Building a superpotential for a spiked oscillator in two dimensions, one function at a time

In the continuum in two dimensions, H = −∇² + V(r) (ħ = 1, mass ½), with V(r) = r² + 1/r^(3/2). Bound the lowest level E with m = 0 and with |m| = 1 by factorizing H. Errors are relative to the kinetic energy.

Bounds are rounded outwards (lower ones down, upper ones up). Errors come from the printed numbers, unless stated otherwise.

For m = 0 and any φ(r), let A = d/dr − 1/(2r) + φ. On reduced radial functions H = A†A + L, where L = V + φ′ + φ/r − φ², so E ≥ inf L (Barta), as A†A ≥ 0. If the solution of Au = 0 has a finite norm and energy, it gives the upper bound ⟨L⟩. Maximizing inf L is a convex problem. Of 33 candidate terms, each step adds the one that does best and can be rounded and proved in interval arithmetic, with near ties going to the shorter formula. A few of the others, picked by rank, are compared with it, using unrounded and uncertified optima. The tables give each step's bounds, L at a few radii, and the time to round and prove the lower bound. Errors are measured from the middle of the node count's interval.

1. Alone, r leaves an error of 104%. Using r/√(25 + r²) instead would make it about the same, and using r/(25 + r²) instead would make it 1.1 times as large. With φ = 0.7r, L = 1/r^(3/2) + 1.4 + 0.51r² ≥ 2.883, tightest at r ≈ 1.1. Here u = √r exp(−0.35r²).
2. Adding 1/(0.2 + r) removes 97% of the error. That gain would be 88% as large with e^(−r), 38% with r/√(0.04 + r²) and 17% with √r. With φ = 0.99r − 0.866/(0.2 + r), L = 1/r^(3/2) + 1.98 + 0.0199r² − 0.866/(r(0.2 + r)) + 1.71468r/(0.2 + r) + 0.116044/(0.2 + r)² ≥ 3.781, tightest at r ≈ 1.4. Here u = √r (0.2 + r)^(0.866) exp(−0.495r²).
3. Adding r/(0.04 + r²) removes 31% of the error. That gain would be 117% as large with 1/r^(3/4) (which couldn't be rounded and proved), 46% with 1/(2 + r) and 22% with √r. With φ = 0.998r − 1/(0.2 + r) + 0.104r/(0.04 + r²), L = 1/r^(3/2) + 1.996 + 0.003996r² − 1/(r(0.2 + r)) + 1.996r/(0.2 + r) + 0.208/(0.04 + r²) − 0.207584r²/(0.04 + r²) + 0.208r/((0.2 + r)(0.04 + r²)) − 0.218816r²/(0.04 + r²)² ≥ 3.791, tightest at r ≈ 1.7.
4. Adding e^(−5r) removes 37% of the error. That gain would be 63% as large with 1/(1 + r). With φ = 0.9997r − 1.07/(0.2 + r) + 0.1575r/(0.04 + r²) − 0.16e^(−5r), φ′ = 0.9997 + 1.07/(0.2 + r)² − 3.9375(1 + 5r)(5r − 1)/(1 + 25r²)² + 0.8e^(−5r) and L ≥ 3.799, tightest at r ≈ 0.58.

A validated node count gives 3.81287 < E < 3.81288, with a kinetic energy near 0.893.
step | lower | error | upper | error | L(0.2) | L(0.72) | L(1.2) | L(1.7) | L(3) | time
1 | 2.883 | 104% | 4.91 | 123% | 12.601 | 3.301 | 2.895 | 3.325 | 6.182 | 4 ms
2 | 3.781 | 3.6% | 3.825 | 1.4% | 3.919 | 3.799 | 3.783 | 3.787 | 3.880 | 20 ms
3 | 3.791 | 2.4% | 3.8211 | 0.92% | 4.103 | 3.795 | 3.793 | 3.791 | 3.805 | 50 ms
4 | 3.799 | 1.6% | 3.8184 | 0.62% | 3.921 | 3.800 | 3.800 | 3.800 | 3.803 | 80 ms

Refitting without one term multiplies the final unrounded error by 120 (r), 11 (1/(0.2 + r)), 2.3 (r/(0.04 + r²)) and 1.6 (e^(−5r)). At step 4 the dual optimum (uncertified), the lowest-energy distribution that these terms can't rule out, puts probabilities 0.0058, 0.2561 and 0.7381 at r ≈ 0.1114, 0.5521 and 1.506. Its ⟨r⟩ ≈ 1.25 and ⟨V⟩ ≈ 2.93 compare with the true 1.23 and 2.92.

For |m| = 1, L = V + φ′ + 3φ/r − φ².

1. Alone, r leaves an error of 15%. Using r/√(25 + r²) instead would make it 1.3 times as large, and using r/(25 + r²) instead would make it 1.6 times as large. With φ = 0.9r, L = 1/r^(3/2) + 3.6 + 0.19r² ≥ 4.57, tightest at r ≈ 1.5. Here u = r^(3/2) exp(−0.45r²).
2. Adding 1/(0.5 + r) removes 96% of the error. That gain would be 97% as large with e^(−r). With φ = r − 0.43/(0.5 + r), L = 1/r^(3/2) + 4 − 1.29/(r(0.5 + r)) + 0.86r/(0.5 + r) + 0.2451/(0.5 + r)² ≥ 4.8201, tightest at r ≈ 1.3. Here u = r^(3/2) (0.5 + r)^(0.43) exp(−0.5r²).
3. Adding r/(1 + r²) removes 63% of the error. That gain would be 98% as large with 1/(1 + r). With φ = 0.9995r − 0.467/(0.5 + r) + 0.0364r/(1 + r²), L = 1/r^(3/2) + 3.998 + 0.00099975r² − 1.401/(r(0.5 + r)) + 0.933533r/(0.5 + r) + 0.1456/(1 + r²) − 0.0727636r²/(1 + r²) + 0.248911/(0.5 + r)² + 0.0339976r/((0.5 + r)(1 + r²)) − 0.07412496r²/(1 + r²)² ≥ 4.8261, tightest at r ≈ 0.74 and 1.7.

A validated node count gives 4.8295727 < E < 4.8295728, with a kinetic energy near 1.75.
step | lower | error | upper | error | L(0.4) | L(0.93) | L(1.4) | L(2) | L(3) | time
1 | 4.57 | 15% | 4.860 | 1.7% | 7.58 | 4.88 | 4.58 | 4.71 | 5.50 | 4 ms
2 | 4.8201 | 0.54% | 4.82979 | 0.012% | 5.054 | 4.8242 | 4.8203 | 4.8228 | 4.8267 | 20 ms
3 | 4.8261 | 0.20% | 4.829645 | 0.0041% | 4.9012 | 4.8270 | 4.8267 | 4.8265 | 4.8318 | 60 ms

At step 3 the dual optimum (uncertified), the lowest-energy distribution that these terms can't rule out, puts probabilities 0.2938 and 0.7062 at r ≈ 0.7457 and 1.746. Its ⟨r⟩ ≈ 1.45 and ⟨V⟩ ≈ 3.08 compare with the true 1.44 and 3.08.

These factorizations alone put the excitation energy between 1.007 and 1.031.